The one-dimensional soft-Coulomb model of H₃⁺

Two electrons on a continuous line repel by w(r) = 1/√(r² + 1), in atomic units. Fixed nuclei of charges 1, 1 and 1 at x = −2.75, 0.25 and 2.75 attract each with v(x) = −1/√((x + 2.75)² + 1) − 1/√((x − 0.25)² + 1) − 1/√((x − 2.75)² + 1). E is the lowest singlet, and E′ the second singlet. Nuclear repulsion is not included.

Bounds, including those on v and orbital energies, are rounded outwards (lower ones down, upper ones up). Tabulated gaps come from the printed numbers.

Cutting the line at ±11 with Neumann conditions can only lower E, and v ≥ −0.286 outside. With one or two electrons out there, their repulsion dropped and the rest bounded as below, the energy is at least −1.462 − 0.286 = −1.748 or −2 × 0.286 = −0.572. So a lower bound for |x| < 11 holds on the whole line, up to −1.748.

At the nuclei, v(−2.75) = −1 − 1/√10 − 1/√31.25 = −1.495, v(0.25) = −1/√10 − 1 − 1/√7.25 = −1.688 and v(2.75) = −1/√31.25 − 1/√7.25 − 1 = −1.550. Inside the cuts, orbitals 1 to 4 have energies of at least −1.462, −1.227, −1.005, −0.676. Dropping w gives E ≥ −2 × 1.462 = −2.924.

A preliminary trial state gives E ≤ −2.43. Bazley's inequality w ≥ P[P(w + c)⁻¹P]⁻¹P − c holds for any projection P and shift c > 0. If P keeps the orbital products with energy under the cutoff −2.43 + c, all others stay at or above −2.43, and a finite matrix gives the bound. For the orbitals (1,1) alone, ⟨w⟩ ≈ 0.612 would become 1/1.482 − 0.15 ≈ 0.525 at c = 0.15. The cutoff −2.28 keeps (1,1), (1,2), (1,3) and (2,2), where 1/(w + 0.15) ≈ [[1.482, −0.099, 0.346, −0.332], [−0.099, 1.573, −0.227, 0.151], [0.346, −0.227, 1.856, −0.505], [−0.332, 0.151, −0.505, 1.968]]. From unrounded entries and orbital energies, H becomes [[−2.352, 0.021, −0.107, 0.093], [0.021, −2.189, 0.068, −0.029], [−0.107, 0.068, −2.014, 0.131], [0.093, −0.029, 0.131, −2.044]], which gives −2.438. The best trial state's main configurations in the first eight orbitals have these uncertified weights.
orbitals | energy | in that matrix's lowest state | in the best trial state
(1,1) | −2 × 1.462 = −2.924 | 0.7237 | 0.7046
(1,3) | −1.462 − 1.005 = −2.467 | 0.1227 | 0.1288
(2,2) | −2 × 1.227 = −2.454 | 0.1108 | 0.1187
(1,2) | −1.462 − 1.227 = −2.689 | 0.0428 | 0.0456
(2,3) | −1.227 − 1.005 = −2.232 | left out | 0.0010
(3,3) | −2 × 1.005 = −2.010 | left out | 0.0005
(2,4) | −1.227 − 0.676 = −1.903 | left out | 0.0004
all others | – | under 0.0005 | 0.0004

Rayleigh–Ritz with walls at ±11 gives upper bounds, and gaps are relative to w's effect, 0.488.
c | cutoff | Neumann states | lower | upper | gap | time
0.15 | −2.28 | 4 | −2.4374 | −2.4337 | 0.76% | 30 ms
0.7 | −1.73 | 11 | −2.43611 | −2.43529 | 0.17% | 30 ms
1.5 | −0.93 | 35 | −2.43587 | −2.43564 | 0.047% | 30 ms
3 | 0.57 | 99 | −2.435799 | −2.435756 | 0.0088% | 30 ms
10 | 7.57 | 383 | −2.4357863 | −2.4357849 | 0.00029% | 0.13 s
So −2.4357863 ≤ E ≤ −2.4357849. Even without w, the enclosures of the orbital energies would leave a gap of 3.9×10⁻⁷. Removing one electron leaves H₃²⁺ in [−1.46190, −1.46189], costing 0.9738849 to 0.9738963.

The same method encloses the other state.
state | bound without w (inside the cuts) | main orbitals and weight | lower | upper | minus E
second singlet | −2.689 | (1,2), 71% | −2.2105439 | −2.2105412 | [0.2252410, 0.2252451]

Moving the three nuclei gives:
spacings | nuclear repulsion | that plus E | E′ − E
2, 1.5 | w(1.5) + w(2) + w(3.5) = 1.2766 | [−1.62884, −1.62883] | [0.39058, 0.39060]
2.5, 2 | w(2) + w(2.5) + w(4.5) = 1.0355 | [−1.60904, −1.60903] | [0.29452, 0.29454]
3, 2.5 | w(2.5) + w(3) + w(5.5) = 0.86650388 | [−1.5692825, −1.5692810] | [0.2252410, 0.2252451]
3.5, 3 | w(3) + w(3.5) + w(6.5) = 0.7430 | [−1.52571, −1.52570] | [0.17222, 0.17224]
4.5, 4 | w(4) + w(4.5) + w(8.5) = 0.5763 | [−1.44979, −1.44978] | [0.09520, 0.09522]
The total rises at each step outwards.